Classical Heisenberg spins on the chain, with J₁ and J₃

The infinite chain has a site at every integer x, and R is the distance between two sites. Each site has a classical unit vector S in three dimensions, and H = Σ J Sᵢ·Sⱼ, counting each pair once, with couplings labelled by symmetry class.

class | R² | example | pairs per site
1 | 1 | 0 to 1 | 1
3 | 9 | 0 to 3 | 1

Bound the ground-state energy per site, E₀, for (J₁, J₃) = (6, −1), (10, −1), (5, −4) and (−3, 1).

Decimal bounds are rounded outwards (lower ones down, upper ones up). The field that saturates the spins is rounded up, and gaps come from the printed bounds.

The Luttinger–Tisza method relaxes |S| = 1 on every site to ⟨|S|²⟩ = 1 on average. The energy is then a quadratic form in Fourier modes, so E₀ ≥ min λ(k), where λ is Λ = ½ Σ J e^(ik·r), summed over the separations r. Here k·r = ux.
Λ = J₁ cos u + J₃ cos 3u

Symmetric points of the zone give:
k₁ = 0°: J₁ + J₃
k₂ = 180°: −J₁ − J₃

For (6, −1), in terms of each class's mean C = ⟨Sᵢ·Sⱼ⟩, the energy per site is E = 6C₁ − C₃ ≥ −7.
In floating point, λ = 5, −5 at the symmetric points. Along k = q, with t = cos q, λ = −4t³ + 9t, which is least at t = −0.8660. The least found is −5.1962, at k = 150°. A grid of N steps along each reciprocal period misses at most B(2π/N)²/8, where B sums bounds on Λ's second derivatives in those phases. With B = 15, the grids N = 8, 64, 8192 (refined only where needed, in interval arithmetic) have the least λ = −5, −5.1935, −5.19615, and so prove E₀ ≥ −6.16, −5.212, −5.1962.
Coplanar spins at azimuth k·r on the site at r, with k = 150°, all at polar angle 90° (as whenever none is given), have C = (−0.86603, 0) and E ≤ −5.1961. So −5.1962 ≤ E₀ ≤ −5.1961. Relative to the size of the upper bound, the gaps were 35% (bonds) and 0.0019% (Luttinger–Tisza, all from the grid and rounding). The lower bound used only ⟨|S|²⟩ = 1, so it holds for every mode. The uniform mode has eigenvalue 5, so at magnetization M, E ≥ −5.1962 + 10.1962M², and a field h ≥ 20.40, which adds −hM, saturates the spins.

For (10, −1), E = 10C₁ − C₃ ≥ −11. A squared sum of the spins a, b, c, … of a cluster is never negative, and averaging it over the cluster's symmetry images constrains these means. Brackets give the classes of its pairs. Elaborate squares can do better than simple ones, but are listed only where they match the best bound from λ.
On the straight row a at 0, b at 1, c at 3 [ab in class 1; bc in a further class 2, with R² = 4; ac in 3], ⟨|2a + 3b − c|²⟩ = 14 + 12C₁ − 4C₃ − 6C₂, so 7 + 6C₁ − 2C₃ − 3C₂ ≥ 0. On the straight row a at −1, b at 0, c at 1, d at 2 [ab, bc, cd in 1; ac, bd in 2; ad in 3], ⟨|a + 3b + 3c + d|²⟩ = 20 + 30C₁ + 2C₃ + 12C₂, so 10 + 15C₁ + C₃ + 6C₂ ≥ 0. Adding these two with weights 2 and 1 cancels C₂ and leaves 24 + 27C₁ − 3C₃ ≥ 0, or L₁ = 8 + 9C₁ − C₃ ≥ 0. So E + 9 = L₁ + (1 + C₁) ≥ 0.
Here λ = 9, −9 at the symmetric points. The least found is −9, at k₂.
Collinear spins with k = 180° have C = (−1, −1) and E = −9. So E₀ = −9. The gaps were 22% (bonds) and 0 (squares).

For (5, −4), E = 5C₁ − 4C₃ ≥ −9. Better, E + 71/9 = (5/9)L₁ + (31/9)(1 − C₃) ≥ 0.
Here λ = 1, −1 at the symmetric points. Along k = q, with t = cos q, λ = −16t³ + 17t, which is least at t = −0.5951. The least found is −6.7447, at k = 126.5°. With B = 41, the grids N = 8, 64, 4096 have the least λ = −6.3640, −6.7010, −6.74467, and so prove E₀ ≥ −9.6, −6.7504, −6.7447.
Coplanar spins with k = 126.5° have C = (−0.59482, 0.94264) and E ≤ −6.7446. So −6.7447 ≤ E₀ ≤ −6.7446. The gaps were 33% (bonds), 17% (squares) and 0.0015% (Luttinger–Tisza, all from the grid and rounding).

For (−3, 1), E = −3C₁ + C₃ ≥ −4.
Here λ = −2, 2 at the symmetric points. Along k = q, with t = cos q, λ = 4t³ − 6t, which is least at t = 0.7071. The least found is −2.8284, at k = 45°. With B = 12, the grids N = 8, 64, 8192 each have the least λ = −2.8284, and so prove E₀ ≥ −3.76, −2.843, −2.8285.
Coplanar spins with k = 45° have C = (0.7071, −0.7071) and E ≤ −2.8284. So −2.8285 ≤ E₀ ≤ −2.8284. The gaps were 41% (bonds) and 0.0035% (Luttinger–Tisza, all from the grid and rounding).